Frustrating spins 1/2 on a ring of 4 linked triangles

All 12 sites have spin s = 1/2. H = Σ J Sᵢ·Sⱼ over 16 bonds:
J = 2 on 1–12, 3–4, 6–7, 9–10
J = 1 on 1–2, 2–3, 4–5, 4–6, 7–8, 8–9, 10–12, 11–12
J = x on 1–3, 5–6, 7–9, 10–11
As x rises from 0, bound the first point x* at which the ground state's total spin changes.

Bounds are rounded outwards (lower ones down, upper ones up), and the intercepts and slopes of the states' lines are rounded up. Percentages come from the printed bounds.

Write H = A + xB. For x ≤ 0, Lieb–Mattis applies to the sublattices {1,3,5,6,8,10,11} and {2,4,7,9,12}, of spins 7×1/2 = 7/2 and 5×1/2 = 5/2, so S = 1. Let E be the lowest energy with S = 1, and F that of the other 6 sectors. Certified diagonalization (<0.1 s) gives, at x = 0:
S | multiplets | energy ≥ | slope ⟨B⟩ ≤
0 | 132 | −6.999 | 0.021
1 | 297 | −7.176 | 0.455
2 | 275 | −6.572 | 0.281
3 | 154 | −4.499 | 0.650
4 | 54 | −2.142 | 0.728
The 2 sectors left out have energy ≥ 0.891.

Split B into solvable pieces:
  S₁·S₃ ≥ −(1/2)×(1/2 + 1) = −0.75
  S₅·S₆ ≥ −(1/2)×(1/2 + 1) = −0.75; likewise S₁₀·S₁₁
  S₇·S₉ ≥ −(1/2)×(1/2 + 1) = −0.75
So B ≥ −0.75 − 2×0.75 − 0.75 = −3. By Weyl, F ≥ −6.999 − 3x while E's state at x = 0 gives E ≤ −7.175 + 0.455x, so x* ≥ 0.176/3.455 ≥ 0.0509.

E and F are concave, so they lie above their chords and below their states' lines ⟨A⟩ + x⟨B⟩. The spin holds while one of E's lines is under F's chords, and has changed once one of F's lines is under E's chords. A coarse scan first finds the spin changed at x = 0.5, so start there.
x = 0.5: E ≥ −7.008 with line −7.104 + 0.195x, and F ≥ −7.055 (S = 0) with line −6.928 − 0.25x.
  −7.104 + 0.195x minus F's chord is −0.105 at 0 and 0.0485 at 0.5, so x* ≥ 0.5×0.105/0.1535 ≥ 0.342.
  −6.928 − 0.25x minus E's chord is 0.248 at 0 and −0.045 at 0.5, so x* ≤ 0.5×0.248/0.293 ≤ 0.424.
x = 0.4: E ≥ −7.031 with line −7.133 + 0.259x, and F ≥ −7.032 (S = 0) with line −6.954 − 0.193x.
  −7.133 + 0.259x minus F's chord is −0.134 at 0 and 0.0026 at 0.4, so x* ≥ 0.4×0.134/0.1366 ≥ 0.3923.
  −6.954 − 0.193x minus E's chord is 0.222 at 0 and −0.0002 at 0.4, so x* ≤ 0.4×0.222/0.2222 ≤ 0.3997.
x = 0.395: E ≥ −7.0315 with line −7.1347 + 0.2614x, and F ≥ −7.0311 (S = 0) with line −6.9555 − 0.191x.
  [0, 0.395] is safe: at worst, at 0.395, −7.0314 < −7.0311.
  −7.1347 + 0.2614x minus F's chord is −0.000347 at 0.395 and 0.00186 at 0.4, so x* ≥ 0.395 + 0.005×0.000347/0.002207 ≥ 0.3957.
  −6.9555 − 0.191x minus E's chord is 0.000555 at 0.395 and −0.0009 at 0.4, so x* ≤ 0.395 + 0.005×0.000555/0.001455 ≤ 0.3970.

So 0.3957 ≤ x* ≤ 0.3970. The width is 0.33% of the lower end, and Weyl's bound reached 13% of that end. To first order in x, S = 0 would cross at (−6.999 + 7.176)/(0.455 − 0.021) ≈ 0.408. Classical spins start to cant near 0.500. Further diagonalization finds a ground state with S = 0 at x = 0.398, 0.5, 1, 1.5, 2, 3, 5 and 10.